The Neumann gap of a polyomino of 19 squares

· · A · B ·
· · C · D E
F G H I J ·
K L M N O ·
P · Q · R ·
S · · · · ·

With ∂ψ/∂n = 0 on the boundary of these 19 unit squares, the continuum −∇² has λ₁ = 0. Bound λ₂. Where does the comparison with a graph lose?

Bounds are rounded outwards (lower ones down, upper ones up). Widths come from the printed bounds.

Let m be the mean of ψ on a square. Over adjacent pairs, Σ(m − m′)² ≤ ∫|∇ψ|², and the variance within the squares is at most ∫|∇ψ|²/π². Adding the variances between and within them gives 1/λ₂ ≤ 1/a + 1/π², where a is the gap of the squares' graph Laplacian.

Dropping KL, LM, MN and NO leaves a tree. Join every pair of squares by its path. By Cauchy–Schwarz, 19/a is at most the largest total length of the paths through one link.

link | smaller side | sizes | each side's summed distances to it | total length
HI | BDEIJNOR | 8, 11 | 15, 23 | 8×11 + 11×15 + 8×23 = 437
GH | FGKLPS | 6, 13 | 11, 29 | 6×13 + 13×11 + 6×29 = 395
IJ | BDEJOR | 6, 13 | 8, 35 | 6×13 + 13×8 + 6×35 = 392
FG | FKPS | 4, 15 | 6, 43 | 4×15 + 15×6 + 4×43 = 322
FK | KPS | 3, 16 | 3, 58 | 3×16 + 16×3 + 3×58 = 270
DJ | BDE | 3, 16 | 2, 51 | 3×16 + 16×2 + 3×51 = 233
KP | PS | 2, 17 | 1, 74 | 2×17 + 17×1 + 2×74 = 199
JO | OR | 2, 17 | 1, 53 | 2×17 + 17×1 + 2×53 = 157
CH | AC | 2, 17 | 1, 43 | 2×17 + 17×1 + 2×43 = 137
HM | MQ | 2, 17 | 1, 43 | 2×17 + 17×1 + 2×43 = 137
PS | S | 1, 18 | 0, 91 | 18 + 91 = 109
OR | R | 1, 18 | 0, 70 | 18 + 70 = 88
BD | B | 1, 18 | 0, 68 | 18 + 68 = 86
DE | E | 1, 18 | 0, 68 | 18 + 68 = 86
AC | A | 1, 18 | 0, 60 | 18 + 60 = 78
MQ | Q | 1, 18 | 0, 60 | 18 + 60 = 78
GL | L | 1, 18 | 0, 52 | 18 + 52 = 70
IN | N | 1, 18 | 0, 48 | 18 + 48 = 66

So a ≥ 1/23 and λ₂ ≥ 0.0432. The full Laplacian has the diagonal (1, 1, 2, 3, 1, 2, 3, 4, 3, 3, 3, 3, 4, 3, 3, 2, 1, 1, 1). With 0.13 taken off it, the pivots are 0.870, 0.870, 0.721, 1.72, 0.289, 1.87, 2.34, 2.05, 2.38, 0.700, 2.18, 1.56, 2.02, 1.07, −2.22, 1.39, 0.942, 0.684, 0.0029. Only O's is negative, so a > 0.13 and λ₂ ≥ 0.128. From above, try a bilinear ψ with these corner values:

  ·   ·   3   3 −20 −20   ·
  ·   ·   2   3 −18 −18 −18
 11   9   4   0 −11 −15 −18
 12  10   5  −1  −7 −10   ·
 15  13   4   0  −7  −8   ·
 19  19   2   3  −8  −8   ·
 21  21   ·   ·   ·   ·   ·

Summed from A to S, ∫|∇ψ|² = (4 + 24 + 40 + 190 + 36 + 30 + 156 + 154 + 472 + 196 + 78 + 316 + 154 + 256 + 34 + 160 + 40 + 4 + 24)/6 = 1184/3, ∫ψ² = (274 + 13008 + 196 + 8740 + 10728 + 3984 + 1842 + 220 + 1042 + 4258 + 5664 + 2458 + 220 + 634 + 2320 + 9880 + 196 + 2164 + 14412)/36 = 20560/9 and ∫ψ = −1. Without its mean, ψ gives λ₂ ≤ 0.173. On triangles of diameter h, Crouzeix–Raviart elements with Liu's correction, and conforming linear ones, give these lower and upper bounds:

h | edges | lower | upper | width/upper | time
1 | 130 | 0.140 | 0.176 | 20% | 10 ms
1/2 | 488 | 0.149 | 0.164 | 9.1% | 20 ms
1/4 | 1888 | 0.1536 | 0.1592 | 3.5% | 50 ms
1/8 | 7424 | 0.1552 | 0.1574 | 1.4% | 0.4 s (also bounding λ₃ to λ₆)

Test each step on an accurate normalized trial state, of energy 0.1563 (uncertified). Its Σ(m − m′)² is 0.131, which is 84% of that energy. Its means carry 98.8% of the norm, and their Rayleigh quotient on the graph is 0.133, against a ≈ 0.130. The largest jumps in m are 0.13 at HI, 0.12 at IJ, 0.12 at MN and 0.12 at LM.